Four electrons in a harmonic trap with a barrier, in one dimension

Four electrons (ħ = m = 1) move in the continuum on the whole line, in the potential v(x) = 0.125x² + 2 exp(−(x − 0.25)²). They have the softened Coulomb repulsion w(r) = 2/√(r² + 0.0625). E is the lowest singlet, and E′ the lowest triplet.

Bounds, including those on v, orbital energies and Onsager's cost, are rounded outwards (lower ones down, upper ones up). Gaps come from the printed numbers.

Cutting the line at ±9 with Neumann conditions can only lower E, and v ≥ 10.125 outside. With one, two, three or four electrons out there, their repulsion dropped and the rest bounded as below, the energy is at least 5.961 + 10.125 = 16.086, 2.544 + 2 × 10.125 = 22.794, 0.876 + 3 × 10.125 = 31.251 or 4 × 10.125 = 40.500. So a lower bound for |x| < 9 holds on the whole line, up to 16.086.

Inside the cuts, orbitals 1 to 6 have energies of at least 0.876, 1.116, 1.748, 2.080, 2.584, 3.018. Dropping w gives E ≥ 2 × 0.876 + 2 × 1.116 = 3.984.

Onsager: w is positive definite, so the four electrons with countercharges 0.5, 0.6, 0.6 and 0.4 at −3.5, −1.25, 1.75 and 3.75 have energy ≥ 0, self-terms included. In place of their repulsion, v gains 0.5w(|x + 3.5|) + 0.6w(|x + 1.25|) + 0.6w(|x − 1.75|) + 0.4w(|x − 3.75|), at a cost of ½(4 + 0.5² + 0.6² + 0.6² + 0.4²)w(0) + 0.24w(2) + 0.3w(2.25) + 0.36w(3) + 0.24w(5) + 0.3w(5.25) + 0.2w(7.25) ≤ 21.528. The new levels inside the cuts give E ≥ 2 × 3.987 + 2 × 4.275 − 21.528 = −5.004, worse than dropping w.

A preliminary trial state gives E ≤ 10.31. Bazley's inequality w ≥ P[P(w + c)⁻¹P]⁻¹P − c holds for any projection P and shift c > 0. If P keeps the orbital products with energy under the cutoff 10.31 + 6c, all others stay at or above 10.31, and a finite matrix gives the bound. Projected singly, the pairs in the orbitals (1,1,2,2), even or odd under exchange, would trade means for harmonic means:
pair | number | ⟨w⟩ | 1/⟨1/(w + 0.1)⟩ − 0.1
(1,1) even | 1 | 3.272 | 2.077
(1,2) odd | 3 | 0.699 − 0.106 ≈ 0.593 | 0.542
(1,2) even | 1 | 0.699 + 0.106 ≈ 0.805 | 0.578
(2,2) even | 1 | 3.278 | 1.977
First order is about 3.984 + 3.272 + 3 × 0.593 + 0.805 + 3.278 ≈ 13.118. The cutoff 10.91 keeps 439 singlets and gives 10.191. The best trial state's main configurations in the first eight orbitals have these uncertified weights.
orbitals | energy | in that matrix's lowest state | in the best trial state
(1,1,2,2) | 2 × 0.876 + 2 × 1.116 = 3.984 | 0.1691 | 0.1533
(1,2,2,5) | 0.876 + 2 × 1.116 + 2.584 = 5.692 | 0.0979 | 0.0957
(1,1,2,6) | 2 × 0.876 + 1.116 + 3.018 = 5.886 | 0.0780 | 0.0778
(1,1,2,4) | 2 × 0.876 + 1.116 + 2.080 = 4.948 | 0.0752 | 0.0713
(1,2,2,3) | 0.876 + 2 × 1.116 + 1.748 = 4.856 | 0.0742 | 0.0694
(1,2,5,6) | 0.876 + 1.116 + 2.584 + 3.018 = 7.594 | 0.0483 | 0.0536
(1,2,4,5) | 0.876 + 1.116 + 2.080 + 2.584 = 6.656 | 0.0469 | 0.0488
all others | – | 0.4104 | 0.4301

Rayleigh–Ritz with walls at ±9 gives upper bounds, and gaps are relative to w's effect, 6.23.
c | cutoff | Neumann states | lower | upper | gap | time
0.1 | 10.91 | 439 | 10.191 | 10.212 | 0.34% | 0.30 s
0.5 | 13.31 | 1143 | 10.196 | 10.210 | 0.22% | 1.2 s
So 10.196 ≤ E ≤ 10.210. The trial state has ⟨Σw⟩ ≈ 4.29 and largest natural occupations 1.509, 1.479, 0.479, 0.439.

The same method encloses the other states.
state | bound without w (inside the cuts) | main orbitals and weight | lower | upper | minus E
lowest triplet | 4.616 | (1,2,2,3), 24% | 10.253 | 10.268 | [0.043, 0.072]
lowest quintet | 5.820 | (1,2,3,4), 55% | 10.3273 | 10.3347 | [0.1173, 0.1387]
The ratio of the quintet's excitation energy to the triplet's lies in [1.6, 3.3].

Other repulsions give:
w | E | E′ − E
0.2/√(r² + 0.0625) | [4.852, 4.869] | [0.563, 0.592]
0.5/√(r² + 0.0625) | [6.009, 6.070] | [0.407, 0.511]
1/√(r² + 0.0625) | [7.678, 7.733] | [0.183, 0.291]
3/√(r² + 0.0625) | [12.1815, 12.1835] | [0.0107, 0.0199]